Bounds on the magnetization curve of the spin-1 Heisenberg antiferromagnet on the body-centred cubic lattice

Spins 1 sit on the infinite body-centred cubic lattice. Its 3D cell has one site (A), and A(1,0,0) is A shifted by (1,0,0) cells. Each cell's four bonds are equivalent, with J = 1: A–A(1,0,0), A–A(0,1,0), A–A(0,0,1), A–A(1,1,1).
H = Σ J Sᵢ·Sⱼ − h Σ Sᶻᵢ counts each bond once, with ħ = 1. Bound the ground-state energy per site e at every h ≥ 0, and the field h* at which all spins become polarized.

Decimal bounds and ranges are rounded outwards (lower ends down, upper ends up). Gaps come from the rounded bounds.

Let c be the mean of ⟨S·S⟩ over the bonds, and m that of ⟨Sᶻ⟩. Then e = 4c − hm. A piece with total spin T has Tᶻ ≤ T, so any rising line under its levels, plotted against T, is an operator inequality in Tᶻ. Averaged over the piece's symmetry copies, it holds for these means in any state. S₁, S₂, … are a piece's spins as listed, and a sum of spins shares its letter with its quantum number.

The bond A–A(1,0,0) has levels −2, −1, 1 at T = 0, 1, 2, so c ≥ max[−2, 2m − 2, 4m − 3].
(a) On the complete bipartite graph of 2 + 4 sites {A, A(1,1,0), A(1,0,0), A(0,1,0), A(0,0,−1), A(1,1,1)}, K = S₁+S₂, L = S₃+S₄+S₅+S₆ and T = K+L give K·L = (1/2)T(T+1) − (1/2)L(L+1) − (1/2)K(K+1). Its lowest level for each T is −6, −8, −10, −7, −3, 2, 8 at T = 0, 1, 2, 3, 4, 5, 6, and Tᶻ averages to 6m. So
  8c ≥ max[−10, 18m − 16, 24m − 19, 30m − 23, 36m − 28].
(b) On the eight-arm star {A, A(1,0,0), A(−1,0,0), A(0,1,0), A(0,−1,0), A(0,0,1), A(0,0,−1), A(1,1,1), A(−1,−1,−1)}, K = S₂+…+S₉ and T = S₁+K give S₁·K = (1/2)T(T+1) − (1/2)K(K+1) − 1. Its lowest level for each T is −2, −3, −4, −5, −6, −7, −8, −9, −1, 8 at T = 0, 1, 2, 3, 4, 5, 6, 7, 8, 9, and Tᶻ averages to 9m. So
  8c ≥ max[−9, 72m − 65, 81m − 73].

Minimizing e under these, with c ≤ 1 and |m| ≤ 1, gives a broken line:
h | optimal c | optimal m | e ≥
0 to 9 | −9/8 | 7/18 | −9/2 − (7/18)h
9 to 12 | −7/8 | 1/2 | −7/2 − (1/2)h
12 to 16 | −1/2 | 5/8 | −2 − (5/8)h
above 16 | 1 | 1 | 4 − h
As e is concave in h, and its slope is at least −1, only the corners need proof, each by a positive combination of the inequalities:
  h = 0: e = 4c ≥ −9/2
  h = 9: e = (4c − 9m) ≥ −8
  h = 12: e = 4(c − 3m) ≥ −19/2
  h = 16: e = 4(c − 4m) ≥ −12

Trial states give upper bounds. In the cone state the spins have an azimuth advancing by 180°, 180° and 180° per cell along the axes, and one polar angle θ. So e ≤ −4 sin²θ + 4 cos²θ − h cos θ, which is least at cos θ = (1/16)h, up to 1.
State 1 has all spins up: c = 1 and m = 1, so e ≤ 4 − h.

The pieces are added one at a time below. Gaps are relative to 4.000, the size of the trial energy at h = 0. The last column is what the inequalities allow once e is at most the trial energy, before that is rounded.
h | e ≥ from bonds | with (a) | with (b) | e ≤ | gap | m over its saturated value
0 | −8.000 | −5.000 | −4.500 | −4.000 (cone) | 13% | ≤ 0.45
2.5 | −8.000 | −5.834 | −5.473 | −4.195 (cone) | 32% | ≤ 0.56
5 | −8.000 | −6.667 | −6.445 | −4.781 (cone) | 42% | 0.05 to 0.66
7.5 | −8.000 | −7.500 | −7.417 | −5.757 (cone) | 42% | 0.16 to 0.74
10 | −9.000 | −8.500 | −8.500 | −7.125 (cone) | 34% | 0.26 to 0.82
12.5 | −10.250 | −9.813 | −9.813 | −8.882 (cone) | 23% | 0.35 to 0.90
15 | −11.500 | −11.375 | −11.375 | −11.031 (cone) | 8.6% | 0.51 to 0.97

Above h = 16 the lower bound equals the polarized state's energy, so h* ≤ 16. The cone is lower than that state up to h = 16. So h* = 16 exactly.